The bottom of a frustrated band on an infinite decorated chain of four sites per cell

The operator cᵢ† puts a particle on site i. H is the sum of h over all shifts of the site numbers by multiples of 4. Enclose the lowest one-particle energy E₀ for
  (a) h = (−c₁†c₃ + c₂†c₃ + c₂†c₇ + c₃†c₄ + c₄†c₇ + c₄†c₈ + h.c.) + 2c₂†c₂ − c₃†c₃ − c₄†c₄
  (b) h = (c₁†c₃ + c₂†c₃ + c₂†c₇ + c₃†c₄ + c₄†c₇ + c₄†c₈ + h.c.) + 2c₁†c₁ + c₄†c₄
  (c) h = (c₁†c₃ − 2c₂†c₃ + c₂†c₇ − c₃†c₄ − 2c₄†c₇ − 2c₄†c₈ + h.c.) + c₂†c₂ + c₃†c₃ + c₄†c₄
  (d) h = (c₁†c₃ − c₂†c₃ − c₂†c₇ + c₃†c₄ − c₄†c₇ + c₄†c₈ + h.c.) − c₁†c₁ − c₃†c₃ + c₄†c₄

Bounds are rounded outwards (lower ones down, upper ones up). Percentages come from the rounded numbers as printed.

(a) For amplitudes that gain a phase z = exp(ik) per cell, H becomes
  [0, 0, −1, 0]
  [0, 2, 1 + z, 0]
  [−1, 1 + z⁻¹, −1, 1 + z⁻¹]
  [0, 0, 1 + z, −1 + z + z⁻¹]
Making every hopping negative can only lower E₀, as replacing ψ by |ψ| shows. The least ratio Hψ/ψ of any positive ψ is then a lower bound (Barta). With all hoppings negative and z = 1, (1, 1, 3, 4) goes to (−3, −4, −14, −18), so E₀ ≥ −14/3 ≥ −4.67.

With the true signs, and x = cos k in [−1, 1], the leading minors of H + 3.1 are
  3.1
  15.81
  −6.2x + 21.901 ≥ 15.701, least at x = 1
  −12.4x² − 0.838x + 14.3721 ≥ 1.1341, least at x = 1
The last is never negative and the others are positive, so by Sylvester's criterion E₀ ≥ −3.1. But det(H + 3) = −12x² − 4x + 8 is −8 at x = 1, so a level lies below −3.

Hence −3.1 ≤ E₀ ≤ −3, a gap of 3.3% of the upper bound's depth below the spectrum's mean (at 0). Numerically (uncertified) E₀ ≈ −3.0883, so the upper bound has 88% of the slack.

(b) Now H(z) is
  [2, 0, 1, 0]
  [0, 0, 1 + z, 0]
  [1, 1 + z⁻¹, 0, 1 + z⁻¹]
  [0, 0, 1 + z, 1 + z + z⁻¹]
With all hoppings negative and z = 1, (2, 5, 8, 7) goes to (−4, −16, −26, −23), so E₀ ≥ −23/7 ≥ −3.29.

With the true signs, the leading minors of H + 2.6 are
  4.6
  11.96
  −9.2x + 19.296 ≥ 10.096, least at x = 1
  −18.4x² − 18.448x + 45.5456 ≥ 8.6976, least at x = 1
So E₀ ≥ −2.6. But det(H + 2.5) = −18x² − 20.75x + 35.6875 is −3.0625 at x = 1, so a level lies below −2.5.

Hence −2.6 ≤ E₀ ≤ −2.5, a gap of 3.1% of the upper bound's depth below the spectrum's mean (at 3/4). Numerically E₀ ≈ −2.5273, so the lower bound has 73% of the slack.

(c) Now H(z) is
  [0, 0, 1, 0]
  [0, 1, −2 + z, 0]
  [1, −2 + z⁻¹, 1, −1 − 2z⁻¹]
  [0, 0, −1 − 2z, 1 − 2z − 2z⁻¹]
With all hoppings negative and z = 1, (1, 3, 5, 7) goes to (−5, −12, −26, −36), so E₀ ≥ −26/5 = −5.2.

With the true signs, the leading minors of H + 4.7 are
  4.7
  26.79
  18.8x + 123.503 ≥ 104.703, least at x = −1
  −75.2x² − 494.012x + 570.0171 ≥ 0.8051, least at x = 1
So E₀ ≥ −4.7. But det(H + 4.6) = −73.6x² − 462.624x + 518.8736 is −17.3504 at x = 1, so a level lies below −4.6.

Hence −4.7 ≤ E₀ ≤ −4.6, a gap of 1.9% of the upper bound's depth below the spectrum's mean (at 3/4). Numerically E₀ ≈ −4.6958, so the upper bound has 96% of the slack.

(d) Now H(z) is
  [−1, 0, 1, 0]
  [0, 0, −1 − z, 0]
  [1, −1 − z⁻¹, −1, 1 − z⁻¹]
  [0, 0, 1 − z, 1 + z + z⁻¹]
With all hoppings negative and z = 1, (1, 2, 3, 2) goes to (−4, −6, −12, −8), so E₀ ≥ −4.

With the true signs, the leading minors of H + 3.3 are
  2.3
  7.59
  −4.6x + 9.557 ≥ 4.957, least at x = 1
  −9.2x² + 14.514x + 25.9151 ≥ 2.2011, least at x = −1
So E₀ ≥ −3.3. But det(H + 3.2) = −8.8x² + 11.376x + 19.0496 is −1.1264 at x = −1, so a level lies below −3.2.

Hence −3.3 ≤ E₀ ≤ −3.2, a gap of 3.4% of the upper bound's depth below the spectrum's mean (at −1/4). Numerically E₀ ≈ −3.2361, so the lower bound has 64% of the slack.